An electron in a disc with a harmonic potential and a Robin wall: local-energy bounds

In effective atomic units, H = −½∇² + 8r² acts in the 2D continuum region r < 0.5, with ∂ψ/∂r = ½ψ at r = 0.5. States go as e^(imφ). Bound E, the lowest level with m = 0, from both sides. Levels are counted within that sector.

Bounds, including intermediate ones, are rounded outwards (lower ones down, upper ones up). Gaps and shortfalls come from the printed numbers.

Since 8r² ≥ 0, and the lowest level without it is at least −1.066, E ≥ −1.066.

Put r = ½x and write the radial function as f(x). On 0 < x < 1,
  Hf = [−2x f″ − 2f′ + 2x³ f]/x.
The boundary condition is f′(1) = (1/4)f(1). If f > 0 inside, E lies between the extremes of the local energy e = Hf/f (Barta). For e to stay finite, f needs f′(0) = 0.

For f = a₀ + a₁x + a₂x² that means a₁ = 0 and a₀ − 3a₁ − 7a₂ = 0, so f = 7 + x². Then e = (−8 + 14x² + 2x⁴)/(7 + x²), which is least at x = 0 and greatest at x = 1, so −8/7 ≤ E ≤ 1.

Degree 4 allows:
  f = 15 + x⁴,
  f′ = 4x³,
  f″ = 12x²,
  x·Hf = −2x³ + 2x⁷,
  e = (−2x² + 2x⁶)/(15 + x⁴).
Expand both polynomials in x^j(1 − x)^(6 − j):
j | numerator | denominator | ratio
0 | 0 | 15 | 0.0000
1 | 0 | 90 | 0.0000
2 | −2 | 225 | −0.0089
3 | −8 | 300 | −0.0267
4 | −12 | 226 | −0.0531
5 | −8 | 92 | −0.0870
6 | 0 | 16 | 0.0000
The denominators are positive, so f has no other zero and e is a weighted mean of the ratios. Rows 5 and 0 prove −0.0870 ≤ E ≤ 0.0000. Subdivision sharpens that to −0.0503 ≤ E ≤ 0.0001, with e least near x = 0.75.

Degree 8 does better:
  f = 5642 + 23x² + 353x⁴ − 2x⁵ + 5x⁶ − 4x⁷ + 7x⁸,
  f′ = 46x + 1412x³ − 10x⁴ + 30x⁵ − 28x⁶ + 56x⁷,
  f″ = 46 + 4236x² − 40x³ + 150x⁴ − 168x⁵ + 392x⁶,
  x·Hf = −184x − 12x³ + 100x⁴ − 314x⁵ + 392x⁶ − 190x⁷ − 4x⁸ + 10x⁹ − 8x¹⁰ + 14x¹¹,
  e = (−184 − 12x² + 100x³ − 314x⁴ + 392x⁵ − 190x⁶ − 4x⁷ + 10x⁸ − 8x⁹ + 14x¹⁰)/(5642 + 23x² + 353x⁴ − 2x⁵ + 5x⁶ − 4x⁷ + 7x⁸).
Expand both polynomials in x^j(1 − x)^(10 − j):
j | numerator | denominator | ratio
0 | −184 | 5642 | −0.032613
1 | −1840 | 56420 | −0.032613
2 | −8292 | 253913 | −0.032657
3 | −22076 | 677224 | −0.032598
4 | −38590 | 1185817 | −0.032543
5 | −46432 | 1425188 | −0.032580
6 | −38920 | 1191720 | −0.032659
7 | −22376 | 685384 | −0.032647
8 | −8448 | 259834 | −0.032513
9 | −1920 | 58734 | −0.032690
10 | −196 | 6024 | −0.032537
Rows 9 and 8 prove −0.032690 ≤ E ≤ −0.032513. Subdivision sharpens that to −0.032621 ≤ E ≤ −0.032536, with e least near x = 0.13.

The next level in the sector is Δ ≈ 29.0 higher. Polynomials fitted to flatten e about a numerical solution's energy, checked exactly, give:
degree | lower | upper | gap/Δ | seconds
4 | −0.046 | −0.011 | 0.0012 | 0.006
6 | −0.0334 | −0.0317 | 5.9e-5 | 0.01
8 | −0.032605 | −0.032594 | 3.8e-7 | 0.01

At E ≈ −0.032599 the eigenfunction's series begins 1 + 0.00407x² + 0.0625x⁴, and f/5642 begins 1 + 0.00408x² + 0.0626x⁴ − 3.54e-4 x⁵. The printed f of degree 8 has ⟨r⟩ ≈ 0.3375, against 0.3375 for the eigenfunction (both uncertified). Its bounds are 2.9e-6 Δ apart, while its mean energy agrees with E to 1e-8 Δ. The comparison bound falls short of the best upper bound by 0.036 Δ (potential's minimum).

Local-energy bounds on the same level as the outer wall moves:
outer wall's r | lower | upper
0.35 | −0.990 | −0.989
0.45 | −0.341 | −0.340
0.5 | −0.033 | −0.032
0.65 | 0.899 | 0.900
The level crosses zero between r = 0.5 and 0.65.
Enlarging the cavity from 0.35 to 0.45 raises the level, which couldn't happen with ψ = 0 on that wall.